Is there a gap in a qubit chain with the moves 0001 ↔ 1000 and 0110 ↔ 1001?

Each site of an infinite chain has the states |0⟩, |1⟩, and H = Σhᵢ, where hᵢ acts on 4 consecutive sites as P₁ + P₂ + P₃, with orthogonal projectors on
P₁: 2|0001⟩ − |1000⟩
P₂: 3|0110⟩ − |1001⟩
P₃: |1011⟩
Bound Δ, the infimum of the positive spectrum over all finite defects and domain walls between zero-energy states.

All bounds are rounded outwards (lower ones down, upper ones up).

The moves conserve the count N(1). Up to period 3, the repeating patterns on which no term acts are 0, 1 and 01.

Upper bounds. H maps a finite defect in such patterns only to other shapes and positions of it, and any positive level among these is at least Δ. A search of hundreds of defects for low levels gave these examples:
- …111 00 111… and …111 0110 111… form a closed class, which stays in place. On it 10H = [[1,−3], [−3,29]]. Here the lowest level is (15 − √205)/10 ≤ 0.06822.
- …111 0100 111…, …111 00110 111… and …111 011010 111… form a closed class, which stays in place. On it 10H = [[1,−3,0], [−3,20,−3], [0,−3,29]]. Here the lowest level is at most 0.05302, a root of 100x³ − 500x² + 611x − 31.
- …111 010100 111…, …111 0100110 111…, …111 0011010 111… and …111 01101010 111… form a closed class, which stays in place. On it 10H = [[1,−3,0,0], [−3,20,−3,0], [0,−3,20,−3], [0,0,−3,29]]. Here the lowest level is at most 0.05265, a root of 500x⁴ − 3500x³ + 8010x² − 6130x + 301.
- …1010 0101… reaches more than 1000 shapes. Keeping 3, 10, 40, 200, 1000 of them, always adding the narrowest neighbour (widths up to 6, 10, 14, 18, 22), and minimizing ⟨H²⟩/⟨H⟩, which ignores zero modes, gives Δ ≤ 0.604, 0.0256, 0.00540, 0.00528, 0.00528.

On 5 sites, h₁+h₂ splits the strings on which it acts into connected classes:
00001 01000 (and 4 more with this spectrum): [[4,−2], [−2,1]]/5, eigenvalues 0, 1
00011 10001 11000: [[4,−2,0], [−2,5,−2], [0,−2,1]]/5, eigenvalues 0, 3/5, 7/5
01011 (and 2 more with this spectrum): 1
10110 11001: [[19,−3], [−3,1]]/10, characteristic polynomial 10x² − 20x + 1, eigenvalues (10 − 3√10)/10, (10 + 3√10)/10

On 7 sites, h₁+h₂+h₃+h₄ has these lowest classes:
the 9 strings connected to 0000111: eigenvalues 0, 0.0411, 0.167, 0.460, 0.664, …
0001011 1000011 1010001 1011000 1100100: [[18,−4,0,0,0], [−4,10,−4,0,0], [0,−4,10,−4,0], [0,0,−4,21,−3], [0,0,0,−3,1]]/10, characteristic polynomial 625x⁵ − 3750x⁴ + 7875x³ − 6725x² + 1988x − 85, eigenvalues 0.0511, 0.495, 1.19, 1.98, …
0001101 0010011 1000101 1100001 1101000: [[17,−3,−4,0,0], [−3,1,0,0,0], [−4,0,10,−4,0], [0,0,−4,10,−4], [0,0,0,−4,2]]/10, characteristic polynomial x(625x⁴ − 2500x³ + 3100x² − 1200x + 47), eigenvalues 0, 0.0440, 0.645, 1.36, 1.96
0010110 0011001 0100101 (and 2 more with this spectrum): [[19,−3,0], [−3,10,−3], [0,−3,1]]/10, characteristic polynomial (x − 1)(100x² − 200x + 1), eigenvalues (10 − 3√11)/10, 1, (10 + 3√11)/10
0011011 0100111 (and 4 more with this spectrum): [[19,−3], [−3,1]]/10, characteristic polynomial 10x² − 20x + 1, eigenvalues (10 − 3√10)/10, (10 + 3√10)/10
0110110 0111001 1001110: [[28,−3,−3], [−3,1,0], [−3,0,1]]/10, characteristic polynomial (10x − 1)(10x² − 29x + 1), eigenvalues (29 − 3√89)/20, 1/10, (29 + 3√89)/20

Lower bounds. Let εₘ be the least nonzero level of m consecutive terms with open ends. Terms more than 3 apart commute, so their products are ≥ 0, and ‖h‖ ≤ 1. Squaring the block and adding its translates, as Knabe did, then gives Δ ≥ (mεₘ − 3²)/(m − 3), which no length below makes positive. A semidefinite program also looks for a γ for which H² − γH splits into positive m-term pieces and positive distant products, so Δ ≥ γ.
m | largest matrix | εₘ ≥ | in the class of | unknowns in the program | γ | seconds
4 | 9 | 0.00501 | 0010110 | 54 | fails (≈ −0.92) | 0.09
5 | 14 | 0.00501 | 00101100 | 187 | fails (≈ −0.78) | 0.2
6 | 23 | 0.000544 | 101101010 | 629 | fails (≈ −0.11) | 0.5
7 | 45 | 0.000544 | 1011010100 | 2181 | fails (≈ −0.028) | 4
8 | 80 | 0.00006 | 10110101010 | 7457 | fails (≈ −0.0031) | 109
9 | 147 | 0.00004 | 000011111111 | – | not run | 0.6

So Δ ≤ 0.00528, and none of these lower bounds is positive.